The ground-state spin of Mn₈ as a butterfly with four outer sites

Sites 1, 2 are Mn³⁺ (s = 2); sites 3…8 are Mn⁴⁺ (s = 3/2). H = Σ J Sᵢ·Sⱼ over 13 bonds (model values, cm⁻¹):
J = 30 on 1–3, 1–4, 2–3, 2–4
J = 20 on 1–5, 1–6, 2–7, 2–8
J = −20 on 3–5, 3–7, 4–6, 4–8
J = 10 on 1–2
Without diagonalizing, which total spin from 0 to 13 has the least energy E(S)? M is the total Sᶻ.

Bounds are rounded outwards (lower ones down, upper ones up). Differences and the percentage come from the printed bounds.

Lieb–Mattis fails on the loop 1–2–3–1, with its 3 antiferromagnetic bonds. A best collinear state turns 3…8 down and frustrates 1–2, for an energy −820 + 2×40 = −740 and |M| = 5.

S(A) sums the spins on the sites A, and a ⊗ b → c gives the sizes of two spins and of their sum. In a coupled state Sᵢ acts as gᵢS(A) (projection theorem), with g = 1 at first. Joining A to B adds the energy K times the product S(A)·S(B), where K = Σ J gᵢgⱼ over the bonds between them:
  Align S(3,4,7,8) to 6: g = 1/4, inner bonds −2×20×2.25 = −90.
  Align S(5,6) to 3: g = 1/2.
  S₂ with S(3,4,7,8), 2 ⊗ 6 → 4: product (20 − 6 − 42)/2 = −14, K = 2×30×(1/4) + 2×20×(1/4) = 25, energy −350; g scales by (6 − 14)/20 = −2/5 and 7/5.
  S(2,3,4,7,8) with S(5,6), 4 ⊗ 3 → 7: product (56 − 20 − 12)/2 = 12, K = −2×20×(7/20)×(1/2) = −7, energy −84; g scales by (20 + 12)/56 = 4/7 and 3/7.
  S₁ with S(2…8), 2 ⊗ 7 → 5: product (30 − 6 − 56)/2 = −16, K = 10×(−8/35) + 2×30×(1/5) + 2×20×(3/14) = 128/7, energy −2048/7.
So min E ≤ −90 − 350 − 84 − 2048/7 = −5716/7, with S = 5. A matrix-product state certifies E(5) ≤ −828.99. Any sector with a lower bound above that is out.

Split H − 70M into solvable pieces, whose minima add up to a lower bound. M′ is a piece's own M:
  −20 S₃·S₅ is least at 3/2 ⊗ 3/2 → 3: 20×(−2.25) = −45; likewise S₃·S₇, S₄·S₆ and S₄·S₈
  10 S₁·S(3,5,6) − 35M′ is least at 2 ⊗ 9/2 → 5/2: 10×(−11) − 35×(5/2) = −197.5; likewise S₁·S(4,5,6), S₂·S(3,7,8) and S₂·S(4,7,8)
  2.5 S(1,2,3)² is least at spin 1/2: 2.5×0.75 = 1.875; likewise S(1,2,4)²
  15 S(1,2)·S(3,4) is least at 4 ⊗ 3 → 1: 15×(−15) = −225
Bonds in several pieces get their full J: 2×5 = 10 on 1–2; 15 + 10 + 5 = 30 on 1–3; 2×10 = 20 on 1–5 (and bonds equivalent by symmetry). The pieces' fields total 2×35 = 70 on every site. Subtract the squares' s(s+1) terms, 78.75. The sum is −4×45 − 4×197.5 + 2×1.875 − 225 − 78.75 = −1270, so at M = S, E(S) ≥ −1270 + 70S. That reaches −828.99 at S ≈ 6.30, and excludes S ≥ 7.

A moment bound minimizes ⟨H⟩ requiring only ⟨O†O⟩ ≥ 0 for spin polynomials O of a given degree (at degree 3, scalars and vectors on connected sites), and that S² acts as S(S+1) in the moments used. Optimality adds two facts about a sector's lowest state: ⟨[H, Sᵢ·Sⱼ×Sₖ]⟩ = 0, and ⟨[O, [H, O]]⟩ ≥ 0 for O = Σ c Sᵢ·Sⱼ. Certified bounds on E(S) (costs are for S = 5), with a dash where one wasn't run:
S | multiplets | degree 1 (10 moments, <0.1 s) ≥ | degree 2 (128, 0.1 s) ≥ | + optimality (128, 0.3 s) ≥ | + degree 3 (645, 0.9 s) ≥ | trial ≤
0 | 460 | −716.30 | – | – | – | –
1 | 1280 | −817.72 | −629.98 | – | – | –
2 | 1835 | −891.28 | −679.55 | – | – | –
3 | 2045 | −962.84 | −729.62 | – | – | –
4 | 1930 | −1033.42 | −779.94 | −779.22 | −776.29 | −775.28
5 | 1590 | −1103.18 | −829.87 | −829.57 | −829.00 | −828.99
6 | 1156 | −1172.29 | −736.75 | −736.17 | −733.62 | −733.51
7 | 742 | −1105.13 | −626.08 | – | – | –
The spins not listed are already excluded.

Degree 1 removes S = 0 and 1; degree 2 removes S = 2, 3, 4 and 6. E(5) is enclosed to 0.01 cm⁻¹ (0.0012% of 828.99). So the ground state has S = 5, as the collinear state suggests. The lowest level of another spin lies between −776.29 + 828.99 = 52.7 and −775.28 + 829 = 53.72 cm⁻¹ higher.

Uncertified mean ⟨Sᶻᵢ⟩ at M = S = 5 in the last relaxation (trial state in brackets): −1.61 (−1.61) on {1,2}, 1.32 (1.32) on {3,4}, 1.40 (1.40) on {5,6,7,8}. Over all sites they add up to M, apart from rounding.